Dicke model of 50 qubits with a diamagnetic term and a direct dipole coupling

N = 50 qubits with Pauli matrices X, Y, Z couple to an untruncated mode through q = a + a† and y = ΣXᵢ/√N. In units of a's quantum,
H = a†a + 0.75ΣZᵢ + 0.1q² + 0.2qy + 0.5y².
Enclose the ground energy E over all spin sectors, and ⟨q²⟩.

Bounds and percentage ranges are rounded outwards (lower ends down, upper ends up), and product states' energies are rounded up. Gaps and percentage errors come from the printed numbers.

With |A|² = A†A, a†a = |a − a†|²/4 + q²/4 − 1/2, so the commuting coordinates x = (q, y) have the potential xᵀKx/4, with K = [1.4, 0.4; 0.4, 2]. The qubits' splitting is Δ = 1.5. If their total spin were an oscillator (Holstein–Primakoff), the squared frequencies would be the eigenvalues of diag(1, 1.5)(K + diag(0, 1.5)), so z² − 6.65z + 7.11 = 0 and z ≈ 1.34, 5.31. The unrounded roots estimate E as (Σ√z − 2.5)/2 − 37.5 ≈ −37.019183. A product state with ⟨X⟩ = 0, and each mode in its best Gaussian state, gives E ≤ −36.90839. Ritz's method on 3321 permutation-symmetric states about it gives E ≤ −37.01837, a gain of C ≈ 0.110.

From below, subtract |A|²/4 for one operator A on each mode and each qubit, as if the ground state were a Gaussian in x.
For a: A = (a − a†) + 1.17q + 0.12y. Its commutator leaves (1.17 − 1)/2 = 0.085.
For a qubit: A = −icY + 1.22(X − y/√50) + (0.14q + 1.86y)/√50. Its own X has the weight 1.22 + (1.86 − 1.22)/50 = 1.2328, so c = 1.5/1.2328 ≈ 1.2167424 makes the commutator supply 0.75Z. In the sum over the group, Σ(X − y/√N)² = N − y² and its cross terms cancel, so the group costs 50(c² + 1.22²)/4 ≤ 37.11078.
Let W's rows be the linear forms in x that end each A. What is left of K is
K + diag(0, 1.22²) − WᵀW = [0.0115, −0.0008; −0.0008, 0.0144].
That is positive semidefinite, with the nonzero pivots 0.012, 0.014, so E ≥ 0.085 − 37.11078 = −37.02578.

With more digits, and with parts of W left out:
restriction | lower bound | gap/C | time
no x in the mode's A (adiabatic) | −37.604 | 5.3 | 10 ms
W diagonal | −37.169 | 1.4 | 10 ms
no q in the qubits' A | −37.031 | 0.11 | 10 ms
no y in the mode's A | −37.0219 | 0.032 | 10 ms
no restriction | −37.01851 | 0.0013 | 10 ms
The oscillator estimate is too low by 0.61% to 0.74% of C.

Re-optimized squares give H + 0.01q² ≥ −37.01 and H − 0.01q² ≥ −37.02715. Subtracting E ≤ −37.01837 and dividing shows 0.837 ≤ ⟨q²⟩ ≤ 0.878 in the ground state, where a's vacuum has 1.

With one thing changed, and C taken afresh in each row:
change | product state's energy (⟨X⟩ = 0) | oscillator estimate | E | gap/C
mode–qubit couplings × 0.25 | −36.90839 | −37.01315 | [−37.01244, −37.01231] | 0.0013
× 0.5 | −36.90839 | −37.01434 | [−37.01365, −37.01351] | 0.0013
× 0.75 | −36.90839 | −37.01635 | [−37.01566, −37.01553] | 0.0012
× 1.5 | −36.90839 | −37.02742 | [−37.02680, −37.02665] | 0.0013
× 2 | −36.90839 | −37.03932 | [−37.03878, −37.03862] | 0.0012
each N × 4 | −149.408392 | −149.519183 | [−149.519017, −149.518982] | 3.2e-4
each N × 20 | −749.4083920 | −749.5191825 | [−749.5191507, −749.5191425] | 7.4e-5